BHe⁶⁺ at a bond length of 6, lowest δ state: a moment bootstrap for the energy, and which identities to add

An electron moves around two fixed nuclei on the z axis: A, of charge 5, at z = −3, and B, of charge 2, at z = 3. The boron nucleus is A, not B. The electron's distances are a from A and b from B. E is the lowest level with angular momentum 2 about the z axis. In atomic units, without the constant Coulomb energy between A and B,
  H = −∇²/2 + V, with V = −5/a − 2/b.
A large variational calculation gives E ≈ −1.71219 (computed), and the continuum for this symmetry starts at 0. The task is to prove a lower bound without a basis set.

Use the prolate spheroidal coordinates λ = (a + b)/6 and μ = (a − b)/6, and let p = λ² − μ², so that λ ≥ 1, −1 ≤ μ ≤ 1 and V = μ/p − 7λ/(3p). The lowest state is unique and has no nodes beyond those that its symmetry forces, so it is χ times a function of λ and μ, where χ = (x + iy)². As ∇²χ = 0, ∇²(χf) = χΔf, where Δf = ∇²f + 2∇χ·∇f/χ. Then
  |∇λ|² = (λ² − 1)/(9p), |∇μ|² = (1 − μ²)/(9p), ∇λ·∇μ = 0, Δλ = 2λ/(3p), Δμ = −2μ/(3p).

Let ψ be the lowest state, ⟨X⟩ the mean of X with weight |ψ|², and g = ∇ ln(ψ/χ). For any function f, ⟨f(H − E)⟩ = 0, which after integrating by parts reads
  ⟨f|g|²/2 + f(V − E) − Δf/4⟩ = 0.
For any vector field Y, integrating by parts gives
  ⟨Y·g + div Y/2⟩ = 0,
where div includes the weight |χ|², so that div(h∇v) = ∇h·∇v + hΔv. Here Y and ∇f must stay bounded near the charges, have no jumps, and grow at most like a power, so that no boundary term is left. The bootstrap keeps a few of these identities, forgets that they come from a wave function, and allows any probability distribution of the configuration and of g that satisfies them. The bound is the lowest energy of any allowed distribution. An identity that this distribution already satisfies can't improve it alone. One that it violates may not either, if other distributions tie with it. To prove a bound, add the identities with multipliers, so that f and Y become sums. Completing the square in g gives
  ⟨f(V − E) − Δf/4 + div Y/2 − |Y|²/(2f)⟩ ≤ 0, provided that f ≥ 0.
So if the function in these brackets is nowhere negative with E₀ in place of E, then (E − E₀)⟨f⟩ ≥ 0, and E ≥ E₀. “Proved” means that this was verified rigorously for all configurations by Bernstein subdivision. Proved bounds are rounded down, and the gaps and their percentages come from the bounds and E as printed. Limits are for ε → 0⁺, and a vanishing probability can still add to a mean that is large there. The distributions are rounded, so they meet even the kept identities only to within about 3% of their terms.

Each round scans a list of 16 simple identities for single additions, taking each f with its matching Y. It also looks for groups, by adding all the identities up to some degree and, if they gain, dropping the least useful in turn. It sets aside additions that gain too little, are numerically doubtful, or would bring more than 6 new identities or 17 in all. Of the rest it keeps the one with the largest estimate of ln(old gap/new gap)/(n + 1), even if another has a better bound. Here n is the number of identities added, and the gap is to the computed E. Any other additions shown are picked afterwards, and only if their bounds are worse and don't nearly tie. The tests on the distributions also come afterwards, and play no part in the choice.

Start with (1) and (2):
  (1) f = 1: ⟨|g|²⟩/2 + ⟨μ/p⟩ − 7⟨λ/p⟩/3 − E = 0.
  (2) Y = ∇λ: ⟨∇λ·g⟩ + ⟨λ/p⟩/3 = 0.
With f = 1 and Y = 10∇λ, E ≥ −5.6 is proved, which leaves a gap of 3.9 to the computed E.
The allowed distribution with the lowest energy is about this one (computed), which no wave function has:
  probability 1 at λ = 1/ε + 1, μ = 0 (far away, in the midplane), with g = −10∇λ
  probability 6.7ε at λ = 1, μ = ε − 1 (at A), with g = −10∇λ

Round 1. Some of the candidate identities, tested on this distribution with E = −5.6:
  (3) Y = ∇μ: ⟨∇μ·g⟩ − ⟨μ/p⟩/3 = 0.
    Here the left side is 0 + 1.12 ≈ 1.12.
  (4) Y = μ∇λ: ⟨μ∇λ·g⟩ + ⟨λμ/p⟩/3 = 0.
    Here the left side is 0 − 1.12 ≈ −1.12.
  (5) Y = μ∇μ: ⟨μ∇μ·g⟩ + ⟨1/p⟩/18 − 7⟨μ²/p⟩/18 = 0.
    Here the left side is 0 + 0.19 − 1.30 ≈ −1.11.
  (6) Y = λ∇μ: ⟨λ∇μ·g⟩ − ⟨λμ/p⟩/3 = 0.
    Here the left side is 0 + 1.12 ≈ 1.12.
Adding identities to those kept so far would give (computed):
  (3): E ≥ −2.7
  (4): no gain (meaning under about 1% of what is left to gain)
  (5): E ≥ −1.8
  (6): E ≥ −3.2
Keep (5). With f = 1 and Y = 5.4∇λ − 6μ∇μ, E ≥ −1.843 is proved, which leaves a gap of 0.13.
The allowed distribution with the lowest energy is about this one (computed), which no wave function has:
  probability 1 at λ = 1.31, μ = −0.75 (1.7 from A), with g = −5.4∇λ − 4.5∇μ

Round 2. Some of the candidate identities, tested on this distribution with E = −1.843:
  (4) as above.
    Here the left side is 0.279 − 0.284 ≈ −0.005.
  (3) as above.
    Here the left side is −0.190 + 0.217 ≈ 0.027.
  (6) as above.
    Here the left side is −0.248 + 0.284 ≈ 0.036.
  (7) f = λ: ⟨λ|g|²⟩/2 − ⟨λ/p⟩/6 − 7⟨λ²/p⟩/3 + ⟨λμ/p⟩ − E⟨λ⟩ = 0.
    Here the left side is 1.88 − 0.19 − 3.47 − 0.85 + 2.41 ≈ −0.22.
  (8) Y = λ∇λ: ⟨λ∇λ·g⟩ + 7⟨λ²/p⟩/18 − ⟨1/p⟩/18 = 0.
    Here the left side is −0.488 + 0.579 − 0.048 ≈ 0.043.
Adding identities to those kept so far would give (computed):
  (4): no gain
  (3): E ≥ −1.752
  (6): E ≥ −1.785
  (7) and (8): E ≥ −1.837
Keep (3). With f = 1 and Y = 5.25∇λ + (3.2 − 2.02μ)∇μ, E ≥ −1.753 is proved, which leaves a gap of 0.041.
The allowed distribution with the lowest energy is about this one (computed), which no wave function has:
  probability 0.974 at λ = 1.33, μ = −0.74 (1.8 from A), with g = −5.25∇λ − 4.69∇μ
  probability 0.026 at λ = 1.32, μ = 1 (on the axis, 0.96 from B), with g = −5.25∇λ − 1.2∇μ

Round 3. Some of the candidate identities, tested on this distribution with E = −1.753:
  (9) Y = μ²∇μ: ⟨μ²∇μ·g⟩ + ⟨μ/p⟩/9 − 4⟨μ³/p⟩/9 = 0.
    Here the left side is −0.103 − 0.062 + 0.128 ≈ −0.037.
  (7) as above.
    Here the left side is 1.89 − 0.18 − 3.43 − 0.74 + 2.33 ≈ −0.13.
  (8) as above.
    Here the left side is −0.496 + 0.572 − 0.046 ≈ 0.030.
  (6) as above.
    Here the left side is −0.250 + 0.246 ≈ −0.004.
  (10) Y = λμ∇μ: ⟨λμ∇μ·g⟩ + ⟨λ/p⟩/18 − 7⟨λμ²/p⟩/18 = 0.
    Here the left side is 0.185 + 0.061 − 0.244 ≈ 0.002.
Adding identities to those kept so far would give (computed):
  (9): E ≥ −1.723
  (7) and (8): E ≥ −1.751
  (6): no gain
  (10): no gain
Keep (9). With f = 1 and Y = 5.19∇λ + (3.87 − 1.884μ − 0.87μ²)∇μ, E ≥ −1.7234 is proved, which leaves a gap of 0.011.
The allowed distribution with the lowest energy is about this one (computed), which no wave function has:
  probability 0.876 at λ = 1.33, μ = −0.66 (2.0 from A), with g = −5.19∇λ − 4.73∇μ
  probability 0.12 at λ = 1.33, μ = −1 (on the axis, 0.99 from A), with g = −5.19∇λ − 4.88∇μ
  probability 0.004 at λ = 1.3, μ = 1 (on the axis, 0.90 from B), with g = −5.19∇λ − 1.1∇μ

Round 4. Some of the candidate identities, tested on this distribution with E = −1.7234:
  (6) as above.
    Here the left side is −0.259 + 0.259 ≈ 0.000.
  (11) f = μ: ⟨μ|g|²⟩/2 + ⟨μ/p⟩/6 − 7⟨λμ/p⟩/3 + ⟨μ²/p⟩ − E⟨μ⟩ = 0.
    Here the left side is −0.98 − 0.10 + 1.81 + 0.45 − 1.20 ≈ −0.02.
  (4) as above.
    Here the left side is 0.259 − 0.259 ≈ 0.000.
  (7) as above.
    Here the left side is 1.87 − 0.18 − 3.38 − 0.78 + 2.29 ≈ −0.18.
  (8) as above.
    Here the left side is −0.482 + 0.563 − 0.045 ≈ 0.036.
Adding identities to those kept so far would give (computed):
  (6): no gain
  (4): no gain
  (4), (6), (7), (8) and (11): E ≥ −1.7160
  (4) and (11): E ≥ −1.7197
Keep (4), (6), (7), (8) and (11). Leaving one of them out would give, for example (computed):
  (4), (7), (8) and (11) alone: E ≥ −1.7196
  (4), (6), (7) and (11) alone: E ≥ −1.7197
With f = 1 + 3.653λ − 3.49μ and Y = (3.86 + 20.3λ − 20μ)∇λ + (−3.71 + 20λ − 22.343μ − 1.26μ²)∇μ, E ≥ −1.7161 is proved, which leaves a gap of 0.0039.
The allowed distribution with the lowest energy is about this one (computed), which no wave function has:
  probability 0.873 at λ = 1.31, μ = −0.66 (2.0 from A), with g = −5.4∇λ − 4.54∇μ
  probability 0.057 at λ = 1.34, μ = −1 (on the axis, 1.0 from A), with g = −5.44∇λ − 4.71∇μ
  probability 0.057 at λ = 1.5, μ = −1 (on the axis, 1.5 from A), with g = −5.45∇λ − 4.75∇μ
  probability 0.009 at λ = 2, μ = 1 (on the axis, 3.0 from B), with g = −5.08∇λ − 2.63∇μ
  probability 0.004 at λ = 1, μ = 0.74 (between A and B, 0.78 from B), with g = −4.52∇λ + 0.45∇μ
  probability 0.065ε at λ = 1, μ = ε − 1 (at A), with g = −5.42∇λ − 4.59∇μ
  probability 0.041ε at λ = 1/ε + 1, μ = 0 (far away, in the midplane), with g = −5.56∇λ − 5.47∇μ

Round 5. Some of the candidate identities, tested on this distribution with E = −1.7161:
  (12) Y = μ²∇λ: ⟨μ²∇λ·g⟩ + ⟨λμ²/p⟩/3 = 0.
    Here the left side is −0.202 + 0.199 ≈ −0.003.
  (10) as above.
    Here the left side is 0.168 + 0.061 − 0.232 ≈ −0.003.
  (13) f = μ²: ⟨μ²|g|²⟩/2 − ⟨1/p⟩/18 + 7⟨μ²/p⟩/18 − 7⟨λμ²/p⟩/3 + ⟨μ³/p⟩ − E⟨μ²⟩ = 0.
    Here the left side is 0.74 − 0.05 + 0.18 − 1.39 − 0.34 + 0.87 ≈ 0.01.
Adding identities to those kept so far would give (computed):
  (10): no gain
  (12) and (13): E ≥ −1.7144
Keep (12) and (13). Leaving one of them out would give, for example (computed):
  (12) alone: E ≥ −1.7159
  (13) alone: no gain
With f = 1 + 1.6562λ − 1.28μ − 1.08μ² and Y = (4.998 + 9.2λ − 7.2μ − 6μ²)∇λ + (2.38 + 8λ − 10.304μ − 6.25μ²)∇μ, E ≥ −1.7145 is proved, which leaves a gap of 0.0023.
One more round was tried, but did not end in a better proved bound.

With 12 identities, the gap is 0.059% of the first one, and 0.13% of the binding energy.